Which solvable potential comes closest to the Morse potential?

In the continuum in three dimensions, H = −∇² + V(r) (ħ = 1, mass ½), with V(r) = 20(12e^(−2r) − 2e^(−r)). With n radial nodes, bound the levels (n = 0, ℓ = 0), (n = 0, ℓ = 1) and (n = 0, ℓ = 2) by pointwise comparison with solvable potentials. Errors, in brackets, are relative to the binding energy.

Bounds are rounded outwards (lower ones down, upper ones up). Errors and the gap come from the printed numbers.

Let U be V plus the centrifugal term. If U − W ≥ c everywhere, min–max puts each level above c plus W's level, and U − W ≤ c puts it below. Each c is proved in interval arithmetic, for rounded parameters. Only some of the forms tried are listed. On each side the last is the best, leaving aside any that barely improves on a simpler one. Errors are measured from the middle of the node count's interval.

For n = 0, ℓ = 0, U = 20(12e^(−2r) − 2e^(−r)), and a validated node count gives −0.62568 < E < −0.62567.
- The Morse form, W = α²b²(e^(−2α(r − s)) − 2e^(−α(r − s))), has the level −α²(b − n − ½)² if b > n + ½, on the whole line, which only lowers it. With α = 1, s = 2.48 and b = 1.29: W = 1.6641[e^(−2(r − 2.48)) − 2e^(−(r − 2.48))] and U − W ≥ −0.0061, tightest at r ≈ 3.1. Adding −(1·0.79)² ≈ −0.62410 gives E ≥ −0.6302 (0.72%).
- The Kratzer form, W = s(s − 1)/r² − b/r, has the level −b²/(2n + 2s)². With s = 8.21 and b = 45.9: W = 59.1941/r² − 45.9/r and U − W ≤ 7.3325, tightest at r ≈ 1.4 and 3.1. Adding −(45.9/16.42)² ≈ −7.8141 gives E ≤ −0.481 (23%).
- The Pöschl–Teller form, W = α²s(s − 1)/sinh²(αr) − α²b(b + 1) sech²(αr), has the level −α²(b − s − 2n)² if b > s + 2n. With α = 0.5, s = 7.03 and b = 8.61: W = 10.597725/sinh²(0.5r) − 20.685525 sech²(0.5r) and U − W ≤ 0.00477, tightest at r ≈ 2.3 and 3.4. Adding −(0.5·1.58)² ≈ −0.62410 gives E ≤ −0.6193 (1.0%).
The gap is 1.7%. This is how far the two best curves lie from U:
r | 1.8 | 2.4 | 3.2 | 4.2 | 5.6
probability inside r | 2% | 15% | 50% | 84% | 98%
Morse, below | 0.0376 | 0.0051 | 0.0001 | 0.0029 | 0.0052
Pöschl–Teller, above | 0.0442 | 0.0001 | 0.0007 | 0.0014 | 0.0036

For n = 0, ℓ = 1, U = 20(12e^(−2r) − 2e^(−r)) + 2/r², and a validated node count gives −0.40958 < E < −0.40957.
- Morse, with α = 1, s = 2.56 and b = 1.16: W = 1.3456[e^(−2(r − 2.56)) − 2e^(−(r − 2.56))] and U − W ≥ −0.0077, tightest at r ≈ 2.6. Adding −(1·0.66)² ≈ −0.4356 gives E ≥ −0.444 (8.4%).
- Kratzer, with s = 8.23 and b = 44.2: W = 59.5029/r² − 44.2/r and U − W ≤ 6.9659, tightest at r ≈ 1.4 and 3.2. Adding −(44.2/16.46)² ≈ −7.2108 gives E ≤ −0.244 (40%).
- Pöschl–Teller, with α = 0.5, s = 7.12 and b = 8.5: W = 10.8936/sinh²(0.5r) − 20.1875 sech²(0.5r) and U − W ≤ 0.07366, tightest at r ≈ 2.1. Adding −(0.5·1.38)² ≈ −0.47610 gives E ≤ −0.4024 (1.8%).

For n = 0, ℓ = 2, U = 20(12e^(−2r) − 2e^(−r)) + 6/r², and a validated node count gives −0.05102 < E < −0.05101.
- Morse, with α = 1.1, s = 2.71 and b = 0.807: W = 0.78801129[e^(−2.2(r − 2.71)) − 2e^(−1.1(r − 2.71))] and U − W ≥ −0.00109, tightest at r ≈ 2.9 and ∞. Adding −(1.1·0.307)² ≈ −0.11404 gives E ≥ −0.1152 (126%).
- Pöschl–Teller, with α = 0.53, s = 7.87 and b = 8.68: W = 15.18739221/sinh²(0.53r) − 23.60189216 sech²(0.53r) and U − W ≤ 0.14485, tightest at r ≈ 4.4. Adding −(0.53·0.81)² ≈ −0.18430 gives E ≤ −0.0394 (23%).

By these comparisons, the step from (n = 0, ℓ = 0) up to (n = 0, ℓ = 1) is between 0.175 and 0.228.